Linear He₃⁵⁺ along a magnetic field of 2.4e10 T

Nuclei of charges 2, 2 and 2 are fixed on the z axis at −0.09, 0 and 0.09, at distances r₁, r₂ and r₃ from the electron. In atomic units the nonrelativistic electron has H = ½(p + A)² − 50000 − 2/r₁ − 2/r₂ − 2/r₃, with A = 50000(−y, x, 0), so B = 100000, and the lowest Landau level is at 0. In the 3D continuum, enclose E, the lowest level with L_z = −1.

Bounds, including those on constants and percentages, are rounded outwards (lower ones down, upper ones up), as are the least and greatest depths. Gaps and percentages come from the printed numbers.

A share 0.0095 of p²/2 holds the united charge's level n = 2 at −4.5/0.0095, and lowers the Landau level by 100000(1 − √0.9905) ≈ 476, so E ≥ −950.

The Landau level n costs 100000n. Let Vₙ(z) be the attraction's element between levels 0 and n. A unit charge at the origin has V₀ = √50000·[(1 − 2ζ²)g + 2ζ]/2, with ζ = √50000·|z| and g = √π exp(ζ²) erfc ζ. That peaks at ½√(50000π) ≤ 199, where (Vₙ/V₀)² = 1/8, 3/64 and 25/1024 for n = 1, 2, 3, and falls as 1/|z| − 0.00002/|z|³. On n ≥ 1, a computed matrix norm gives 1/r ≤ 0.73n√B, so the attraction uses at most 6·0.73/√100000 ≤ 0.014 of those levels' cost. Completing the square on them puts E between the lowest levels of the 1D wells V₀ (of all the nuclei) and
  W = V₀ + Y/0.986,  Y = Σ Vₙχₙ over all n ≥ 1.
Freezing z gives χₙ = Vₙ/(100000n), and Schur's test allows the smoothed χₙ = (100000n + ½p_z²)⁻¹Vₙ. The table's Y is summed from unrounded Vₙ.
z | axial attraction | V₀ | V₁ | V₂ | frozen Y | smoothed Y
0 | ∞ | 441 | 140 | 86 | 0.26 | 0.19
0.045 | 104 | 103 | 0.606 | 0.010 | 3.7e-6 | 3.8e-6
0.09 | ∞ | 430 | 140 | 86 | 0.26 | 0.19
0.0915 | 1370 | 401 | 115 | 63 | 0.16 | 0.14
0.093 | 699 | 354 | 80.3 | 37 | 0.073 | 0.073
0.096 | 365 | 271 | 37.4 | 12 | 0.015 | 0.018
0.102 | 197 | 179 | 10.2 | 1.6 | 0.0011 | 0.0014
0.12 | 92.9 | 91.4 | 0.972 | 0.035 | 9.5e-6 | 1.0e-5
0.21 | 32.9 | 32.8 | 0.0204 | 4.4e-5 | 4.1e-9 | 4.2e-9

The nodes of u″ = −q²u, q² = 2(depth + ε), count the levels below ε. Take ε = −184 with the frozen W's greatest depth in each step, and ε = −107 with V₀'s least. Start from u′(0) = 0, by symmetry, and carry q and u′/u unrounded.
z | greatest | q | final u′/u | least | q | final u′/u
0 to 0.005 | 441 | 22.7 | −2.58 | 307 | 20.0 | −2.01
0.005 to 0.01 | 309 | 15.8 | −3.88 | 215 | 14.7 | −3.12
0.01 to 0.02 | 217 | 8.12 | −4.73 | 141 | 8.25 | −3.92
0.02 to 0.04 | 143 | 9.06i | −3.43 | 104 | 2.45i | −4.13
0.04 to 0.07 | 137 | 9.70i | −0.761 | 102 | 3.16i | −4.37
0.07 to 0.081 | 222 | 8.72 | −1.61 | 136 | 7.62 | −5.26
0.081 to 0.088 | 388 | 20.2 | −4.54 | 221 | 15.1 | −7.13
0.088 to 0.094 | 430 | 22.2 | −7.72 | 322 | 20.7 | −10.2
0.094 to 0.1 | 324 | 16.7 | −9.87 | 201 | 13.7 | −12.0
0.1 to 0.12 | 202 | 6.00 | −13.2 | 91.4 | 5.59i | −15.0
Beyond 0.12 the depths 91.7 and 0 add a node if u′/u < −13.6 and −14.6. With 0 and 1 nodes in z > 0, −184 ≤ E ≤ −107.

With fine steps, and χ₁ to χ_N smoothed and used in the trial f(z)(|0⟩ + Σχₙ|n⟩):
N | lower | upper | gap/binding | seconds
0 | −141.073 | −141.049 | 0.017% | 0.8
1 | −141.072 | −141.059 | 0.0092% | 0.9
3 | −141.0710 | −141.0618 | 0.0065% | 0.9
10 | −141.0710 | −141.0621 | 0.0063% | 0.9
40 | −141.0710 | −141.0621 | 0.0063% | 0.8
Relative gaps use the electron's binding energy at the best upper bound, 141.0621, or about 3840 eV. The adiabatic approximation, which keeps V₀ alone, has its level between −141.0577 and −141.0492. So the fine steps account for a gap of at most 0.0061%, and that approximation misses between 0.0031% and 0.016% of the binding. The binding energy is overstated 6.7 times by the shared kinetic energy.

The adiabatic state has ⟨V₀⟩ ≈ 165 and √⟨z²⟩ ≈ 0.0777 (uncertified), and rms distance from the axis √(4/100000) ≈ 0.00632.

At spacing R the nuclei repel with 10/R:
R | E from | to | total from | to
0.0225 | −235.680 | −235.665 | 208.764 | 208.780
0.045 | −192.404 | −192.392 | 29.818 | 29.831
0.0675 | −162.291 | −162.280 | −14.143 | −14.131
0.09 | −141.071 | −141.062 | −29.960 | −29.950
0.135 | −113.736 | −113.727 | −39.662 | −39.652
0.18 | −97.241 | −97.234 | −41.686 | −41.678
0.36 | −70.251 | −70.245 | −42.474 | −42.467
These points don't bracket a minimum. A lone He⁺ with L_z = −1 has its lowest level between −55.260 and −55.254, below every total here.